Two-photon Rabi model: bounds on ⟨a†a⟩

A doublet (σz = ±1, σ₊ = σ₋† = |↑⟩⟨↓|) couples to an untruncated oscillator a. In units of a's quantum,
H = a†a + 0.1σz + 0.3(a² + a†²)(σ₊ + σ₋).
Enclose ⟨a†a⟩ in the lowest of the states that H connects to |0,↓⟩ (no quanta).

Bounds are rounded outwards (lower ones down, upper ones up), and pivots are rounded down. Widths come from the printed numbers.

a²σ₊ annihilates |0,↓⟩, and a†²σ₊ and a†²σ₋ alternately generate |0,↓⟩, |2,↑⟩, |4,↓⟩, |6,↑⟩, |8,↓⟩, …. In this chain d(n) = ⟨n|H|n⟩ and β(n) = ⟨n−1|H|n⟩², counting sites from 0.
|4j,↓⟩: d(2j) = 4j − 0.1, β(2j) = 0.09(4j)(4j−1).
|4j+2,↑⟩: d(2j+1) = (4j+2) + 0.1 = 4j + 2.1, β(2j+1) = 0.09(4j+2)(4j+1).
Thus d = −0.1, 2.1, 3.9, 6.1, 7.9, 10.1, 11.9, 14.1, … and β = 0, 0.18, 1.08, 2.7, 5.04, 8.1, 11.88, 16.38, ….

The lowest state is a trial state for H + εa†a, whose lowest level therefore obeys E(ε) ≤ E(0) + ε⟨a†a⟩. So E(0) is needed from above, and E(±ε) from below. The state ψ = (200, −43, 12, −4, 1) has Σψ² = 42010 and Σdψ² = −4000 + 3882.9 + 561.6 + 97.6 + 7.9 = 550, and the links subtract 2(8600√0.18 + 516√1.08 + 48√2.7 + 4√5.04) ≥ 8545.5, so ⟨H⟩ ≤ (550 − 8545.5)/42010 ≤ −0.1903. Its own value of a†a, (3698 + 576 + 96 + 8)/42010 ≈ 0.104, is no bound.

For ε = 0.05, d(2j) = 4.2j − 0.1 and d(2j+1) = 4.2j + 2.2. For any weight q > 0, a link can lower the energy by at most qψ(n)² + (β/q)ψ(n−1)², by a completed square. So H ≥ diag R, with R(n) = d(n) − q(n) − β(n+1)/q(n+1) and q(0) = 0. The weights q(2j) = 0.75(4j) and q(2j+1) = 0.75(4j+2) give
R(2j) = 4.2j − 0.1 − 0.75(4j) − 0.12(4j+1) = 0.72j − 0.22,
R(2j+1) = 4.2j + 2.2 − 0.75(4j+2) − 0.12(4j+3) = 0.72j + 0.34.
Beyond site 4, R(n) ≥ R(5) = 1.78 ≥ x = −0.1857, so there the pivots of H − x, eliminated inwards by p(n) = d(n) − x − β(n+1)/p(n+1), are at least q(n). From q(5) = 7.5, rounding down:
p(4): 8.4857 − 8.1/7.5 → 7.4057
p(3): 6.5857 − 5.04/7.4057 → 5.9051
p(2): 4.2857 − 2.7/5.9051 → 3.8284
p(1): 2.3857 − 1.08/3.8284 → 2.1035
p(0): 0.0857 − 0.18/2.1035 → 0.0001
All are positive, so E(0.05) ≥ −0.1857.

For ε = −0.05, d(2j) = 3.8j − 0.1 and d(2j+1) = 3.8j + 2. The same q gives R(2j) = 0.32j − 0.22 and R(2j+1) = 0.32j + 0.14. Beyond site 4, R(n) ≥ R(6) = 0.74 ≥ x = −0.1961, and from q(5) = 7.5:
p(4): 7.6961 − 8.1/7.5 → 6.6161
p(3): 5.9961 − 5.04/6.6161 → 5.2343
p(2): 3.8961 − 2.7/5.2343 → 3.3802
p(1): 2.1961 − 1.08/3.3802 → 1.8765
p(0): 0.0961 − 0.18/1.8765 → 0.0001
So E(−0.05) ≥ −0.1961.

Hence ⟨a†a⟩ ≥ (−0.1857 + 0.1903)/0.05 = 0.092 and ⟨a†a⟩ ≤ (−0.1903 + 0.1961)/0.05 = 0.116. With more digits in the energies, and ⟨a†a⟩ ≈ 0.103 as the scale:
last site kept | ε | lower | upper | width/⟨a†a⟩
2 | ±0.1 | 0.072 | 0.137 | 0.63
2 | ±0.01 | −0.10 | 0.30 | 3.9
2 | ±0.001 | −1.85 | 2.05 | 38
4 | ±0.1 | 0.090 | 0.120 | 0.29
4 | ±0.01 | 0.0987 | 0.1074 | 0.084
4 | ±0.001 | 0.073 | 0.133 | 0.58
9 | ±0.1 | 0.091 | 0.119 | 0.27
9 | ±0.01 | 0.1016 | 0.1044 | 0.027
9 | ±0.001 | 0.10288 | 0.10316 | 0.0027

The curvature −E″(0) ≈ 0.27 adds about 0.27|ε| to the width at small ε, while errors in the energies are divided by |ε|. From the row with last site 9 and ε = ±0.001, 0.10288 ≤ ⟨a†a⟩ ≤ 0.10316.